A moment bootstrap for the Hubbard model on the square lattice at n = 3/8

Spin-½ electrons move on an infinite two-dimensional lattice. The bond vectors, in the lattice basis, are (1,0), (0,1). Each site has four bonds.

  H = −Σ_bonds t T_ij + Σ_sites U d_i,

with T_ij = Σ_σ (c†_iσ c_jσ + h.c.), n_i = n_i↑ + n_i↓ and d_i = n_i↑ n_i↓. Here t = 1 and U = 12. There are n = 3/8 electrons per site, and e is the ground-state energy per site. Which families of operators raise the lower bound on e most?

Bounds on e are rounded outwards (lower ones down, upper ones up), and a tiny safety margin can shift even round values. Gaps and percentages come from the rounded bounds.

For any operators O_a, the matrix ⟨O_a† O_b⟩ is positive semidefinite. The expectation values (moments) of a ground state averaged over the symmetries of H obey this. So the least energy of all symmetric moments that do, and that have the given density, is a lower bound, which a sum of squares certifies. Sites are named by position, so 10 is the site at (1,0). The equation of motion
  [c↑(11), H] = −[c↑(01) + c↑(10) + c↑(12) + c↑(21)] + 12 n↓(11) c↑(11)
suggests which O to try.

Positive density matrices on single bonds, kept throughout, give e ≥ −1.5001. At that optimum the amplitudes g = ⟨c†_i↑ c_j↑⟩ around a site have Σg² = 4 × 0.188² ≈ 0.141, within Pauli's limit ⟨n↑⟩(1 − ⟨n↑⟩) = 0.1875 × 0.8125 ≈ 0.152. Operators are taken from windows: those of radius 0 to 2, counted in bonds, around the sites 00 01 02 10 11 hold 5, 14 and 27 sites. Taking as O every c_i and c†_i in the largest window gives −1.1426. That optimum has Σg² = 4 × 0.143² ≈ 0.082. The site is empty, spin up, spin down or doubly occupied with probabilities 0.625, 0.1875, 0.1875 and 0, for which Cauchy–Schwarz allows 0.1875(√0.625 + √0)² ≈ 0.117. Adding b_iσ = (2n_i,−σ − 1)c_iσ gives −1.0704. With windows of radius 0, 1 and 2 this bound is −1.3897, −1.1085 and −1.0704.

Upper bounds come from trial states. Uncorrelated sites, filled at random so as to minimize just the on-site terms, have energy 0. A Hartree–Fock state (local spins up to 0.19, a net spin of 0.19 per site) gives e ≤ −0.7790. Separate strips holding 7/8 of the bonds, in matrix-product states of bond dimension 120, give e ≤ −0.8634. A gap is the distance from a lower bound to −0.8634, relative to the energy 0.8634 gained over the uncorrelated sites.

Each round now tries every remaining family and keeps the best. One-site operators fill the window of radius 2, and the others that of radius 1, which has 19 bonds. Here a pair i, j is a bond; a triple i, j, k is any three connected sites; l is two bonds from i; ñ_i = n_i − 1; S is the spin. Adjoints and all spin components are included. The 4-site ρ is the density matrix of the sites 00 01 10 11. Each entry is the rise of the rounded lower bound, in percent of the distance 0.2070 from −1.0704 to the upper bound, and 0 stands for anything under 0.05.
family | new moments at first | round 1 | round 2 | round 3 | round 4
{n_i, n_i², S_i, c†_i c_j} | 194 | 0 | 0 | 0.1 | 0.2
{c_i c_i, c_i c_j} | 72 | 0 | 0 | 0 | 0
ñ_i c_j | 133 | 15.8 | 3.1 | 1.3 | kept
S_i c_j | 181 | 27.9 | kept | kept | kept
c†_i c_j c_j | 133 | 0.5 | 2.1 | 0.8 | 0.3
c_i c_j c_k | 408 | 0 | 0 | 0 | 0
c_i c_l | 86 | 0 | 0 | 0 | 0
S_i c_l | 378 | 7.6 | 3.1 | kept | kept
S_i S_l | 113 | 0 | 0 | 0 | 0
4-site ρ | 162 | 0.2 | 0.7 | 0.4 | 0.2
Once S_i c_j is in, the gain from c†_i c_j c_j grows from 0.5% to 2.1%. Once S_i c_j is in, the gain from 4-site ρ grows from 0.2% to 0.7%. Most of what ñ_i c_j offered in round 1 is also supplied by S_i c_j.

In the ladder each row adds to those above it. The last columns are some uncertified means at one optimum. Sums and limits use their unrounded values.
added | moments | largest matrix | seconds for this solve alone | lower bound | gap | d_i | T_ij | S_i·S_j | Σg² | its Cauchy–Schwarz limit
bonds only | 10 | 4 | <0.1 | −1.5001 | 74% | 0.000 | 0.750 | 0.000 | 0.141 | 0.117
c_i | 27 | 27 | <0.1 | −1.1426 | 32% | 0.000 | 0.571 | −0.015 | 0.082 | 0.117
b_i | 61 | 54 | 0.1 | −1.0704 | 24% | 0.0004 | 0.538 | −0.082 | 0.072 | 0.123
S_i c_j | 242 | 92 | 0.6 | −1.0127 | 17% | 0.003 | 0.523 | −0.018 | 0.068 | 0.132
S_i c_l | 847 | 148 | 5 | −1.0063 | 17% | 0.003 | 0.522 | −0.028 | 0.068 | 0.133
ñ_i c_j | 1178 | 186 | 12 | −1.0037 | 16% | 0.003 | 0.522 | −0.027 | 0.068 | 0.133
c†_i c_j c_j | 1580 | 224 | 20 | −1.0030 | 16% | 0.003 | 0.521 | −0.027 | 0.068 | 0.133

From the bound −1.0030 after round 4, leaving out c_i costs 0.0718; S_i c_j costs 0.0250; b_i costs 0.0241; S_i c_l costs 0.0026; ñ_i c_j costs 0.0016; c†_i c_j c_j costs 0.0007.

The gap 0.1396 of the best bound splits among the terms of H by the difference of their uncertified means:
term | coefficient per site | mean in the bound | in the best trial state | part of the gap
d_i | 12 | 0.00333 | 0.00393 | 0.0072
T_ij | −2 | 0.52142 | 0.45528 | 0.1323
These approximate parts add up to 0.1395.

Result: −1.0030 ≤ e ≤ −0.8634, a gap of 16%. The best mean-field energy found, −0.7790, is too high by 0.0844 to 0.2240.